Is there a bond in the 8hπ state of OH⁸⁺?

An electron in ℝ³ has H = −½Δ − 8/r_A − 1/r_B in atomic units, with A and B fixed R apart. In ξ = (r_A+r_B)/R and η = (r_B−r_A)/R, the level that becomes 8h in the united atom, 8hπ, has axial angular momentum m = 1, 2 nodes in ξ and 4 nodes in η. With its energy E(R), does W = E + 8/R have a well, or dip under its limit at infinite R?

Bounds are rounded outwards (lower ones down, upper ones up), with distances after "good to" rounded up. The percentage and the limit on t come from the printed numbers, and are rounded down.

4pπ, 5dπ, 6fπ, 7gπ and 8hπ never cross, so at large R they end at −2 (n = 4 on A), −32/25 (n = 5 on A), −8/9 (n = 6 on A), −32/49 (n = 7 on A) and −1/2 (n = 8 on A), 8hπ with parabolic numbers n₁ = 2, n₂ = 4. There W ≈ −1/2 + 7/R − 3/R² + 39/(2R³) (uncertified), which repels at long range through the charges 1 and 7 of the fragments.

With E = −2p²/R², 2r_Ar_B(H−E) is the sum of X = −∂(ξ²−1)∂ + 1/(ξ²−1) + p²(ξ²−1) − 9Rξ on ξ > 1 and Y = −∂(1−η²)∂ + 1/(1−η²) + p²(1−η²) − 7Rη on |η| < 1. X's third eigenvalue α and Y's fifth β grow with p and cancel at the level, so 8hπ lies above a trial energy exactly when α + β > 0 there. On Laguerre and Legendre series, X and Y are diagonal plus a sum of squares. Dropping the squares beyond a cut gives exact floors under α and β, and zeroing the coefficients beyond it gives ceilings. At R = 15, cuts at N Laguerre and L Legendre terms give:
N | L | W ≥ | W ≤ | above −1/2?
4 | 6 | −0.803 | 0.178 | undecided
4 | 8 | −0.479 | 0.093 | yes
4 | 10 | −0.227 | 0.025 | yes
4 | 12 | −0.082 | −0.017 | yes
5 | 14 | −0.049 | −0.037 | yes
5 | 16 | −0.040 | −0.038 | yes

By the virial theorem the product RE falls as R grows, with slope −⟨−½Δ⟩. So a floor under E at R keeps W ≥ −1/2 inwards as far as (RE + 8)/(−1/2). From R = 80:
E(80) ≥ −0.513, so RW ≥ 80×(−0.513) + 8 = −33.04, good to 67.
E(67) ≥ −0.516, so RW ≥ 67×(−0.516) + 8 = −26.572, good to 54.
E(54) ≥ −0.52, so RW ≥ 54×(−0.52) + 8 = −20.08, good to 41.
E(41) ≥ −0.526, so RW ≥ 41×(−0.526) + 8 = −13.566, good to 28.
E(28) ≥ −0.539, so RW ≥ 28×(−0.539) + 8 = −7.092, good to 15.
E(15) ≥ −0.573, so RW ≥ 15×(−0.573) + 8 = −0.595, good to 2.
E(2) ≥ −0.641, so RW ≥ 2×(−0.641) + 8 = 6.718, which isn't negative.
These 7 steps (0.1 s) prove W ≥ −1/2 for all R ≤ 80. They exclude neither a well above −1/2 nor one beyond 80. The 7/R alone would allow steps of 7/(1/2) ≈ 14; the first is 13, and the shortest but the last 13.

At R = 15, E ≤ −0.5723 lies at least 0.0723 under −1/2, which is at least 13.5% of the repulsion 8/15. Multiplying both charges by t and dividing R by t multiplies E by t² and the repulsion by t³, so 8hπ would dip under its limit for t < 0.135.